Raising a 2-RDM bound without knowing the answer: 9 electrons in 7 orbitals of the radical C[CH]O with its C1–C2 bond stretched to 1.95 Å

The radical C₂H₅O (SMILES C[CH]O, with its heavy atoms numbered from the left), with its C1–C2 bond stretched from 1.48 to 1.95 Å. Bond lengths in Å: C1–H4 1.09. We keep 9 electrons in 7 localized ROHF/cc-pVDZ orbitals of the doublet, and freeze the other 16. Filled in the mean field: 1 = sp(O), 2 = σ(C1–H4), 3 = p(O), 4 = σ(C1–C2). Half filled: 5 = p(C2). Empty: 6 = σ*(C1–C2), 7 = σ*(C1–H4).

H = Σ h_pq E_pq + ½ Σ (pq|rs)(E_pq E_rs − δ_qr E_ps), where E_pq = a_p†a_q + b_p†b_q, and a and b annihilate up and down electrons. Our bounds are for this finite model, defined by these rounded integrals, with h_pq = h_qp, (pq|rs) = (qp|rs) = (rs|pq) and all others zero. Repulsion integrals under 10 were replaced by their mean field. All energies are in millihartree.
h11 = −4013, h22 = −2909, h33 = −3724, h44 = −3213, h55 = −2916, h66 = −2831, h77 = −2036, h12 = −4, h14 = 40, h15 = −38, h16 = 59, h17 = 12, h23 = −5, h24 = −90, h25 = 11, h26 = −68, h27 = −223, h34 = 12, h35 = 141, h36 = 79, h45 = −12, h46 = 168, h47 = −39, h56 = −3, h57 = −3, h67 = −23
(11|11) = 884, (11|22) = 145, (11|33) = 675, (11|44) = 236, (11|55) = 333, (11|66) = 259, (11|77) = 147, (22|22) = 698, (22|33) = 159, (22|44) = 360, (22|55) = 224, (22|66) = 381, (22|77) = 633, (33|33) = 704, (33|44) = 270, (33|55) = 374, (33|66) = 289, (33|77) = 161, (44|44) = 565, (44|55) = 412, (44|66) = 534, (44|77) = 361, (55|55) = 545, (55|66) = 413, (55|77) = 221, (66|66) = 550, (66|77) = 385, (77|77) = 629
(13|13) = 80, (15|15) = 13, (16|16) = 12, (24|24) = 15, (26|26) = 20, (27|27) = 152, (35|35) = 56, (45|45) = 35, (46|46) = 151, (47|47) = 14, (56|56) = 28, (67|67) = 19
(11|15) = 27, (11|16) = −68, (11|17) = −12, (11|27) = 15, (11|35) = −118, (11|36) = −36, (11|46) = −52, (11|56) = 22, (22|14) = 11, (22|16) = 22, (22|25) = −12, (22|35) = 16, (22|45) = −16, (22|46) = 103, (22|47) = 25, (22|56) = −30, (33|15) = 12, (33|16) = −37, (33|27) = 18, (33|35) = −106, (33|36) = −32, (33|46) = −63, (33|56) = 25, (44|16) = 28, (44|24) = 21, (44|26) = 26, (44|27) = 72, (44|35) = 43, (44|36) = 13, (44|46) = −22, (44|56) = −20, (55|14) = −13, (55|15) = −13, (55|26) = 16, (55|27) = 24, (55|35) = 53, (55|45) = 43, (55|46) = −112, (55|56) = 10, (66|16) = 26, (66|24) = 15, (66|26) = 20, (66|27) = 86, (66|35) = 39, (66|36) = 15, (66|45) = −10, (66|46) = −11, (66|56) = −12, (77|14) = 11, (77|16) = 22, (77|25) = −10, (77|35) = 15, (77|45) = −18, (77|46) = 106, (77|47) = 19, (77|56) = −31
(13|15) = −28, (14|46) = 15, (16|35) = 16, (24|26) = 16, (24|27) = 12, (24|47) = 10, (24|67) = 12, (26|47) = 11, (26|67) = 16, (27|46) = 39, (27|56) = −10, (35|36) = 15, (35|46) = −19, (45|46) = −24, (45|56) = −17, (46|56) = −25, (47|67) = 15

We want a good lower bound on the energy E of the lowest doublet, and will compare with a trial state only at the end. The variational 2-RDM (two-electron reduced density matrix) lower bound, or bootstrap, is a semidefinite program. Its unknowns are the one- and two-body moments (expectation values), and it minimizes ⟨H⟩ under conditions that the true state meets. The moments that it finds, the minimizer, need not be those of any state. They can be taken real, and averaged over spin rotations. For an open shell, averaging over rotations makes the program smaller but the bound weaker. We start with the sum rules ⟨N⟩ = 9, ⟨E_pq N⟩ = 9⟨E_pq⟩ and ⟨S²⟩ = ¾, and with ⟨O†O⟩ ≥ 0 for every O that removes two electrons (the P condition), adds two (Q) or moves one (G). At each step we try further conditions, going on to larger ones, up to a limit, if none gains much. We shortlist them by their results, and from that list keep the cheapest that gains at least three quarters as much as the best.

For orbital 1, say, α1 = a1†a1, β1 = b1†b1, α1′ = 1 − α1, n1 = E11, m1 = 2 − n1, q1 = n1 − 1, S1 is its spin, and z1 and s1 project on zero and single occupation. Numbers are computed in floating point unless they are called proved. Proved bounds are rounded outwards. Unproved energies and gains can be off by 1 in their last digit, as we round them so that they add up. Working uses the printed numbers, an expectation value given without working uses the unrounded moments, and a 0 may be a small number rounded.

Step 1. P, Q and G give −18058.277. We show a few of the moments, rounded, in units of 10⁻⁴.
moment | meaning | minimizer
n6 | electrons in σ*(C1–C2) | 624
m4 | holes in σ(C1–C2) | 597
m2 | holes in σ(C1–H4) | 192
m4n6 | holes in σ(C1–C2) times electrons in σ*(C1–C2) | 1176
m2n7 | holes in σ(C1–H4) times electrons in σ*(C1–H4) | 362
m2n6 | holes in σ(C1–H4) times electrons in σ*(C1–C2) | 101
S2·S5 | spin correlation of σ(C1–H4) and p(C2) | −67
S5·S6 | spin correlation of p(C2) and σ*(C1–C2) | 40
S4·S5 | spin correlation of σ(C1–C2) and p(C2) | 29
E64² | a pair from σ(C1–C2) to σ*(C1–C2) | −3085
E72² | a pair from σ(C1–H4) to σ*(C1–H4) | −1802
E72E64 | electrons from σ(C1–H4) to σ*(C1–H4) and from σ(C1–C2) to σ*(C1–C2) | −809

Erdahl's T2 condition is ⟨O†O + OO†⟩ ≥ 0 for any sum O of products of a creator followed by two annihilators. The three-body terms cancel. The negative eigenvalues of the whole T2 matrix, over spin orbitals, add up to −3480 in those units, with most weight on products of the orbitals 6†56 (9%), 5†46 (8%), 4†45 (8%) and 6†46 (7%).

To find the numbered tests, we scan thousands of simple inequalities at the minimizer, and pick a few that it breaks, favouring short ones with a large estimated gain.

T1 is like T2, but for products of three annihilators.
(1) This tests the amplitude for moving an electron from σ(C1–C2) to σ*(C1–C2) with the T1 operators u = a4b5a6, v = a4b4a5 and w = a5a6b6, writing (u,v) for ⟨u†v + vu†⟩.
(u,u) = ⟨α4β5α6 + α4′β5′α6′⟩ = ⟨α4′ − α4′β5 − α4′α6 + β5α6⟩ = 298 − 159 − 294 + 139 = −16, which is already impossible
(v,v) = ⟨α4β4α5 + α4′β4′α5′⟩ = ⟨α5 + α4′β4′ − α4′α5 − β4′α5⟩ = 4998 + 280 − 140 − 159 = 4979
(w,w) = ⟨α5α6β6 + α5′α6′β6′⟩ = ⟨1 − α5 − α6 − β6 + α5α6 + α5β6 + α6β6⟩ = 10000 − 4998 − 312 − 312 + 166 + 139 + 300 = 4983
(u,v) = ⟨a6†b5†b4a5⟩ = 418
(u,w) = ⟨−a5†b6†b5a4⟩ = −418
(v,w) = ⟨a6†b6†b4a4⟩ = −1543
For O = 17u − v + w, (O,O) = 289(−16) + 4979 + 4983 − 34(418) + 34(−418) − 2(−1543) = −20000, which is impossible.

(2) The spin of σ(C1–H4) can't pair fully with σ(C1–C2) and σ*(C1–H4) at once. They have spin j ≤ 1, and its product with a spin ½ is at least −(j + 1)/2. So S2·(S4 + S7) ≥ −s2.
⟨s2 + S2·S4 + S2·S7⟩ = 15 + (−14) + (−9) = −8, which is impossible.

T2′ extends T2 by letting each of its two squares add its own single annihilators, on any of the same orbitals, to O. Braces limit O to some orbitals. Three sets in braces give the orbitals for each of O's three factors. Doublet or quartet limits O to that spin. We can ask that a few orbitals have a positive reduced density matrix, with only the electron numbers and spins that the other orbitals can complete. Its higher moments are new unknowns, shared with any other condition on those orbitals.
A condition's cost is its number of Lagrange multipliers: one for an equation or inequality, and r(r + 1)/2 for each spin block with r rows, which makes 3724 for P, Q and G. Its least eigenvalue is that of its matrix at the current minimizer, in the moments' units, with a row for each distinct product of operators. Its gain is the rise in the bound when we add it and solve again. A density matrix has a row for each allowed state. Higher moments are chosen to make the least eigenvalue as large as possible, even where kept conditions share them.
To search for good orbitals for a type of condition, we estimate the gains of many choices, solve with up to three of the most promising, and list the best. Other candidates may just take the orbitals of a numbered test. In all we solve with 13 conditions, and list 8.
condition | cost | least eigenvalue | gain
T2′ on {5,6} | 81 | −45 | 0.078
density matrix of {2,4,7} | 104 | −1.3 | 0.339
density matrix of {4,5,6} | 104 | −14 | 1.491
(1) for every choice of orbitals | 105 | – | 0.807
T2 on {4,6}†{4,5}{5,6} | 126 | −152 | 1.190
quartet T2 on {2,3,4,7}†{2,6,7}{4,6,7} | 300 | −19 | 0.592
quartet T2 on {2,4,6,7} | 300 | −24 | 0.846
density matrices of {2,4,7}, {2,6,7} and {4,5,6} | 312 | −14 | 2.276
We keep the density matrices of {2,4,7}, {2,6,7} and {4,5,6}, and the bound rises to −18056.001.

Step 2. From here on we mostly pick moments that have changed a lot, or that a test below depends on.
moment | meaning | last minimizer | minimizer
n7 | electrons in σ*(C1–H4) | 188 | 185
S4·S5 | spin correlation of σ(C1–C2) and p(C2) | 29 | −24
S5·S6 | spin correlation of p(C2) and σ*(C1–C2) | 40 | −24
S5·S7 | spin correlation of p(C2) and σ*(C1–H4) | −9 | 27
E72E46 | electrons from σ(C1–H4) to σ*(C1–H4) and from σ*(C1–C2) to σ(C1–C2) | 199 | 160

The negative eigenvalues of T1 add up to −353, led by 257 (19%), 456 (13%), 267 (12%) and 247 (11%). Those of T2 add up to −1486, led by 5†27 (7%), 7†57 (6%), 6†27 (5%) and 2†26 (4%).

(3) The spin of p(C2) can couple to σ*(C1–H4) only while that holds one electron, and S5·S7 is −¾ in a singlet and ¼ in a triplet. So S5·S7 ≤ ¼ s7.
⟨¼ s7 − S5·S7⟩ = ¼(11) − 27 = −24.25, which is impossible.

We solve with 29 conditions, and list 12. From a long list like this one we also drop some at random, but never the best of all.
condition | cost | least eigenvalue | gain
density matrix of {5,7} | 15 | −12 | 0.006
(3) for every choice of orbitals | 42 | – | 0.006
density matrix of {4,5,6} | 104 | 0 | 0.000
quartet T2 on {2,4,6,7} | 300 | −12 | 0.346
T2 on {2,5,7} | 423 | −35 | 0.037
T1 on {2,7}{2,6,7}{2,3,4,5,7} | 520 | −32 | 0.382
T2′ on {2,5,7} | 606 | −35 | 0.044
density matrix of {2,4,6,7} | 847 | −0.61 | 0.583
T1 on {2,4,5,6,7} | 875 | −35 | 0.515
T2′ on {2,4,6,7}†{2,7}{4,6,7} | 1588 | −21 | 0.401
T1 on {2,3,4,5,6,7} | 2695 | −36 | 0.560
T2′ on {2,4,6,7} | 2928 | −27 | 0.460
The last addition has cut the gain of the density matrix of {4,5,6} from 1.491 to 0.000. We keep the density matrix of {2,4,6,7}, and the bound rises to −18055.418.

Step 3. The unit is now 10⁻⁵.
moment | meaning | last minimizer | minimizer
n7 | electrons in σ*(C1–H4) | 1847 | 1775
z2 | σ(C1–H4) empty | 872 | 794
n6n7 | electrons in σ*(C1–C2) times electrons in σ*(C1–H4) | 667 | 326
S2·S5 | spin correlation of σ(C1–H4) and p(C2) | −210 | −96
E42E72 | electrons from σ(C1–H4) to σ(C1–C2) and from σ(C1–H4) to σ*(C1–H4) | −9 | −73

The negative eigenvalues of T1 add up to −1513, led by 257 (33%), 456 (17%), 247 (7%) and 255 (5%). Those of T2 add up to −6140, led by 7†57 (11%), 5†27 (9%), 6†56 (6%) and 5†46 (5%).

(4) This tests the amplitude for moving an electron from σ(C1–H4) to p(C2) with the T1 operators u = a2b2a7 and v = a2b5a7.
(u,u) = ⟨α2β2α7 + α2′β2′α7′⟩ = ⟨α7 + α2′β2′ − α2′α7 − β2′α7⟩ = 888 + 794 − 856 − 809 = 17
(v,v) = ⟨α2β5α7 + α2′β5′α7′⟩ = ⟨α2′ − α2′β5 − α2′α7 + β5α7⟩ = 904 − 445 − 856 + 394 = −3, which is already impossible
(u,v) = ⟨−b5†b2α2′ + b5†b2α7⟩ = −(−26) + 23 = 49
For O = u − v, (O,O) = 17 + (−3) − 2(49) = −84, which is impossible.

We solve with 7 conditions, and list 6.
condition | cost | least eigenvalue | gain
(4) for every choice of orbitals | 210 | – | 0.007
density matrices of {2,4,5,7} and {2,5,6,7} | 1694 | −8.6 | 0.146
quartet T2 on {1,2,3,4,5,6}†{2,4,5,6,7}{3,4,5,6,7} | 4095 | −74 | 0.102
T2′ on {2,4,5,6,7}†{2,4,5}{5,6,7} | 5380 | −366 | 0.178
all of T1 | 6958 | −288 | 0.128
T2′ on {2,3,4,5,6,7}†{2,4,6,7}{2,4,5,6,7} | 14076 | −370 | 0.369
We keep T2′ on {2,3,4,5,6,7}†{2,4,6,7}{2,4,5,6,7}, and the bound rises to −18055.049.

Step 4. The unit is now 10⁻⁴.
moment | meaning | last minimizer | minimizer
q5n7 | excess electrons in p(C2) times electrons in σ*(C1–H4) | 12 | 0
S2·S5 | spin correlation of σ(C1–H4) and p(C2) | −10 | −1
S5·S7 | spin correlation of p(C2) and σ*(C1–H4) | 24 | −1
E41 | an electron from sp(O) to σ(C1–C2) | −20 | −26
E51E63 | electrons from sp(O) to p(C2) and from p(O) to σ*(C1–C2) | 107 | 116

The negative eigenvalues of T1 add up to −11, led by 456 (14%), 366 (13%), 166 (13%) and 267 (9%). Those of T2 add up to −54, led by 3†36 (6%), 1†36 (6%), 4†36 (6%) and 4†46 (5%).

condition | cost | least eigenvalue | gain
density matrices of {1,3,4,5} and {1,4,5,6} | 1694 | −0.07 | 0.042
T2′ on {2,4,5,6,7}†{2,4,5}{5,6,7} | 5380 | −0.63 | 0.000
all of T1 | 6958 | −1.7 | 0.012
quartet T2 on {1,3,4,5,6,7}†{1,3,4,5,6,7}{2,3,4,5,6,7} | 8001 | −1.0 | 0.031
T2 on {1,3,4,5,6} | 9150 | −1.5 | 0.048
T2 on {1,3,4,5,6,7} | 27531 | −2.0 | 0.056
We keep the density matrices of {1,3,4,5} and {1,4,5,6}, and the bound rises to −18055.007.

We stop here, as the conditions' gains have become small next to their total so far.

How much is still missing? The bound has risen by 3.270, while the sum of T2's negative eigenvalues, in units of 10⁻⁴, has gone from −3480 to −33. But that sum can't see what T2 itself misses, so a small one doesn't mean a small gap. To know, we need an upper bound.
A configuration lists the number of electrons in each orbital. The upper bound comes from a trial state, here the lowest doublet eigenvector, at −18054.827. Its main configurations, with their weights rounded down, are 2222100 95.9%, 2220120 2.2%, 2022102 0.74%, 2221110 0.43%, 2221020 0.15%, 2121111 0.14%. So the gap was 3.450 and is now 0.180, with 95% of it closed.

These four additions cost 16929. Leaving out each addition in turn would lose 0.000, 0.008, 0.361 and 0.042. So the density matrices of {2,4,7}, {2,6,7} and {4,5,6} could now be dropped. For comparison, P, Q and G would leave 0.596 with all of T1 at a cost of 6958, or 0.046 with all of T2′ at a cost of 74781.

For the member of the multiplet with Sz = S, which S₊ annihilates, instead of the average over rotations, P, Q and G alone would cost 10675 and leave an energy gap of 1.558.

For the conditions that we kept, the Lagrange multipliers write H as a constant plus terms with nonnegative expectation values (a sum-of-squares certificate, too long to print). Rounding them and the trial state, checking in exact arithmetic and rounding the result outwards proves −18055.008 ≤ E ≤ −18054.827.
Evaluating the certificate in the trial state shows where the remaining gap is, rounded so as to add up: 0.013 in Q, 0.064 in G, 0.001 in the density matrices of {2,4,7}, {2,6,7} and {4,5,6}, 0.003 in the density matrix of {2,4,6,7}, 0.074 in T2′ on {2,3,4,5,6,7}†{2,4,6,7}{2,4,5,6,7} and 0.025 in the density matrices of {1,3,4,5} and {1,4,5,6}. The other condition has under 0.001.